Glauber dynamics of the Ising model with mixed couplings in a field on the square lattice with diagonals

Every site of the square lattice with diagonals (each site has 4 axial bonds and 4 diagonal bonds) has a spin + or −. A configuration's weight has a factor 4/3 per axial bond with equal spins, 4/5 per diagonal bond with equal spins and 5 per +. At rate 1 each site is redrawn given the rest. Bound the generator's least nonzero decay rate Δ, for all large periodic systems whose sides are multiples of 6 cells.

All bounds and ranges are rounded outwards (lower limits down, upper ones up). The percentage width comes from the printed bounds.

Dobrushin's bound. A one-site difference between two coupled copies heals at rate 1. It spreads to a neighbour no faster than its influence, the total variation by which it changes that neighbour's law. So Δ ≥ 1 − Σ influence. Throughout, outside neighbours are treated as independent, even if shared or adjacent, which only adds cases. A site's law, as one neighbour (the partner) changes, with one row for each value of its odds:
other neighbours | odds +:− without the partner | P(+) if the partner is +, − | influence (decimals rounded up)
axial bond (largest only):
axial ++−, diagonal ++++ | 1024:375 | 4096/5221, 256/381 | 0.1127
axial +−−, diagonal ++++ | 192:125 | 256/381, 144/269 | 0.1367
axial +−−, diagonal +++− | 12:5 | 16/21, 9/14 | 5/42
axial +−−, diagonal ++−− | 15:4 | 5/6, 45/61 | 35/366
axial −−−, diagonal ++++ | 108:125 | 144/269, 81/206 | 0.1422
axial −−−, diagonal +++− | 27:20 | 9/14, 81/161 | 45/322
axial −−−, diagonal ++−− | 135:64 | 45/61, 405/661 | 0.1250
axial −−−, diagonal +−−− | 3375:1024 | 1125/1381, 10125/14221 | 0.1027
diagonal bond (largest only):
axial ++−−, diagonal +++ | 64:25 | 256/381, 16/21 | 80/889
axial +−−−, diagonal +++ | 36:25 | 144/269, 9/14 | 405/3766
axial +−−−, diagonal ++− | 9:4 | 9/14, 45/61 | 81/854
axial +−−−, diagonal +−− | 225:64 | 45/61, 1125/1381 | 0.0770
axial −−−−, diagonal +++ | 81:100 | 81/206, 81/161 | 0.1100
axial −−−−, diagonal ++− | 81:64 | 81/161, 405/661 | 0.1097
axial −−−−, diagonal +−− | 2025:1024 | 405/661, 10125/14221 | 0.0993
axial −−−−, diagonal −−− | 50625:16384 | 10125/14221, 253125/318661 | 0.0824
With the largest influences rounded up, 1 − (4·0.1422 + 4·0.11) is about −0.0088, so it fails.

Pairs. Minus the generator is a sum H of projectors hₓ = 1 − (conditional average over site x), which commute unless adjacent, so H² ≥ H + Σ{h,h′} over bonds. Also {h,h′} ≥ −c(h + h′), with c the two sites' maximal correlation given the rest. The largest distinct values:
bond | their odds without each other | joint weights | c²
axial | 108:125, 108:125 | [[11664,10125], [10125,15625]] | 0.0202
diagonal | 81:100, 81:100 | [[6561,10125], [10125,10000]] | 0.0121
So the largest c on each bond equals the largest influence, and this gains nothing on Dobrushin.

Clusters. A semidefinite program shares the products in H² among the bonds and the connected sets of k sites, so that each set's Σb{h,h′} + Σah is ≥ 0 for every boundary. Then Δ ≥ 1 − Σa, summed over the sets that contain a site.
k | shapes | boundary cases | Δ ≥ (each a constant) | Δ ≥ (each a depends on the neighbours) | unknowns in the latter | seconds
2 | 2 | 420 | fails (≈ −0.0081) | 0.337 | 80 | 0.5
3 | 4 | 15160 | 0.475 | 0.636 | 512 | 81
Without the positive products of non-neighbours, k = 3 gives 0.636.

Upper bound. Δ ≤ ⟨H²⟩/⟨H⟩ for any test function. Take Σεₓuₓ, with u = 1, −1 on +, − and ε having phases in multiples of π/3 whose differences have mean cosine 0 on axial bonds and −1 on diagonal bonds (averaging over the pattern's symmetric images gives every such bond that mean). With dₓ = hₓuₓ, the ratio is 1 + 2Σ_bonds Re(ε*ε′)⟨dd′⟩/Σ_sites |ε|²⟨d²⟩. Each average lies between its extremes over all boundary conditions of a surrounding patch:
patch | ⟨d²⟩ | ⟨dd′⟩ axial | ⟨dd′⟩ diagonal | Δ ≤
14 sites (0.1 s) | 0.374 to 0.568 | −0.047 to −0.0296 | 0.0166 to 0.033 | 0.884
20 sites (1 s) | 0.452 to 0.546 | −0.0438 to −0.0315 | 0.019 to 0.0304 | 0.861
Per cell, the last is 1 + (−4·0.019)/(0.546). So 0.636 ≤ Δ ≤ 0.861, a width of 26% of the upper bound.